Two strictly correlated electrons in a nanocrystal of 16 cubes

In continuous space, the density ρ is constant on unit cubes, listed with their lowest corners: A (2,0,0) 0.2, B (1,1,0) 0.1, C (2,1,0) 0.1, D (3,1,0) 0.2, E (3,2,0) 0.1, F (1,0,1) 0.1, G (2,0,1) 0.1, H (1,1,1) 0.1, J (2,1,1) 0.1, K (0,0,2) 0.1, L (1,0,2) 0.1, M (2,0,2) 0.1, P (1,1,2) 0.1, Q (2,1,2) 0.2, R (1,1,3) 0.2, Y (1,1,4) 0.1. Pairs at distance d repel with w = 1/d. V is the least mean repulsion of any plan, a joint distribution of the 2 positions with density ρ.

Bounds on V are rounded outwards (lower ones down, upper ones up). Gaps come from the printed numbers.

With ∫rρ = (4.3, 2.4, 3.6) and ∫r²ρ = 23.80, the mean d² of a pair is at most 2(23.80 − 37.21/2) ≈ 10.4, which would need a fixed centre of mass. As w is falling and convex in d², V ≥ 0.310.

A plan on cell centres becomes a continuous one, with the same distances, when all particles slide together across their cells. This one gives V ≤ 0.379:
probability | cells | d² | repulsion, rounded
0.2 | AQ | 5 | 0.447
0.1 | BM | 6 | 0.408
0.1 | CR | 10 | 0.316
0.1 | DL | 9 | 0.333
0.1 | DP | 8 | 0.354
0.1 | EF | 9 | 0.333
0.1 | GR | 6 | 0.408
0.1 | HY | 9 | 0.333
0.1 | JK | 6 | 0.408

For a lower bound, take any plan and round each coordinate up or down at random, independently and without bias, to a mesh of spacing h. That adds a variance of h²/6 on average, so if w″ ≤ κ the repulsion rises by at most κh²/6 for each pair and axis, or κh²/2 in all. Lowering 1/d to (3c² − d²)/(2c³) for d < c makes κ = 2/c³. Whatever the plan, each cell's weight goes equally to its corners, giving node occupations m. So for any potential u on the nodes, the rounded plan costs at least the mesh bound, Σmu + min(repulsion − Σu), minimized over all their configurations. For h = 1 and c = 3, with an optimal u rounded:
y = 0, z = 0, x = 2, 3: m = 0.025, 0.025; u = 0.103, 0.092
y = 1, z = 0, x = 1, 2, 3, 4: m = 0.0125, 0.05, 0.0625, 0.025; u = 0.103, 0.141, 0.127, 0.085
y = 2, z = 0, x = 1, 2, 3, 4: m = 0.0125, 0.025, 0.05, 0.0375; u = 0.092, 0.127, 0.112, 0.078
y = 3, z = 0, x = 3, 4: m = 0.0125, 0.0125; u = 0.067, 0.033
y = 0, z = 1, x = 1, 2, 3: m = 0.0125, 0.05, 0.0375; u = 0.126, 0.17, 0.148
y = 1, z = 1, x = 1, 2, 3, 4: m = 0.0375, 0.1, 0.0875, 0.025; u = 0.17, 0.224, 0.193, 0.127
y = 2, z = 1, x = 1, 2, 3, 4: m = 0.025, 0.05, 0.0625, 0.0375; u = 0.152, 0.207, 0.178, 0.112
y = 3, z = 1, x = 3, 4: m = 0.0125, 0.0125; u = 0.101, 0.067
y = 0, z = 2, x = 0, 1, 2, 3: m = 0.0125, 0.0375, 0.05, 0.025; u = 0.07, 0.144, 0.189, 0.17
y = 1, z = 2, x = 0, 1, 2, 3: m = 0.0125, 0.0625, 0.1125, 0.0625; u = 0.096, 0.178, 0.244, 0.226
y = 2, z = 2, x = 1, 2, 3: m = 0.025, 0.0625, 0.0375; u = 0.164, 0.226, 0.197
y = 0, z = 3, x = 0, 1, 2, 3: m = 0.0125, 0.025, 0.025, 0.0125; u = 0.053, 0.099, 0.133, 0.115
y = 1, z = 3, x = 0, 1, 2, 3: m = 0.0125, 0.0625, 0.0875, 0.0375; u = 0.073, 0.139, 0.178, 0.164
y = 2, z = 3, x = 1, 2, 3: m = 0.0375, 0.0625, 0.025; u = 0.129, 0.164, 0.149
y = 1, z = 4, x = 1, 2: m = 0.0375, 0.0375; u = 0.073, 0.098
y = 2, z = 4, x = 1, 2: m = 0.0375, 0.0375; u = 0.063, 0.081
y = 1, z = 5, x = 1, 2: m = 0.0125, 0.0125; u = 0.007, 0.014
y = 2, z = 5, x = 1, 2: m = 0.0125, 0.0125; u = 0, 0.007
Rounded down, Σmu is 0.3031 and the minimum is 0.0103, with particles at (1, 0, 1) and (3, 2, 2).

Finer meshes, with upper bounds from sliding plans across cells of side h (the best of which stands for V in gap/V), give
h | nodes | c | mesh bound | κh²/2, rounded up | V ≥ | V ≤ | gap/V | time
1 | 55 | 3 | 0.313 | 0.038 | 0.275 | 0.379 | 30% | 0.02 s
1/2 | 257 | 2.8 | 0.332 | 0.012 | 0.320 | 0.353 | 9.5% | 0.09 s
1/3 | 703 | 2.7 | 0.3377 | 0.0057 | 0.3320 | 0.3486 | 4.8% | 0.5 s
1/4 | 1489 | 2.6 | 0.3405 | 0.0036 | 0.3369 | 0.3470 | 2.9% | 3 s

Averages over the finest plan (uncertified):
one electron in | its partner's position | distance
A, around (2.5, 0.5, 0.5) | (1.9, 1.6, 2.9) | 2.9
B, around (1.5, 1.5, 0.5) | (2.6, 1.0, 2.7) | 2.7
C, around (2.5, 1.5, 0.5) | (1.7, 0.9, 3.2) | 3.0
D, around (3.5, 1.5, 0.5) | (1.3, 1.0, 2.3) | 3.0
E, around (3.5, 2.5, 0.5) | (1.9, 0.5, 2.0) | 3.1
F, around (1.5, 0.5, 1.5) | (3.1, 2.1, 1.9) | 2.8
G, around (2.5, 0.5, 1.5) | (1.5, 1.9, 3.0) | 3.0
H, around (1.5, 1.5, 1.5) | (2.9, 1.0, 2.2) | 2.8
J, around (2.5, 1.5, 1.5) | (0.9, 0.8, 3.3) | 3.0
K, around (0.5, 0.5, 2.5) | (2.9, 1.5, 1.5) | 2.9
L, around (1.5, 0.5, 2.5) | (3.2, 1.9, 0.5) | 3.0
M, around (2.5, 0.5, 2.5) | (2.0, 1.9, 0.6) | 2.7
P, around (1.5, 1.5, 2.5) | (3.2, 0.9, 0.5) | 2.9
Q, around (2.5, 1.5, 2.5) | (1.9, 0.8, 0.7) | 2.6
R, around (1.5, 1.5, 3.5) | (2.5, 0.9, 0.8) | 3.1
Y, around (1.5, 1.5, 4.5) | (2.1, 1.1, 1.4) | 3.3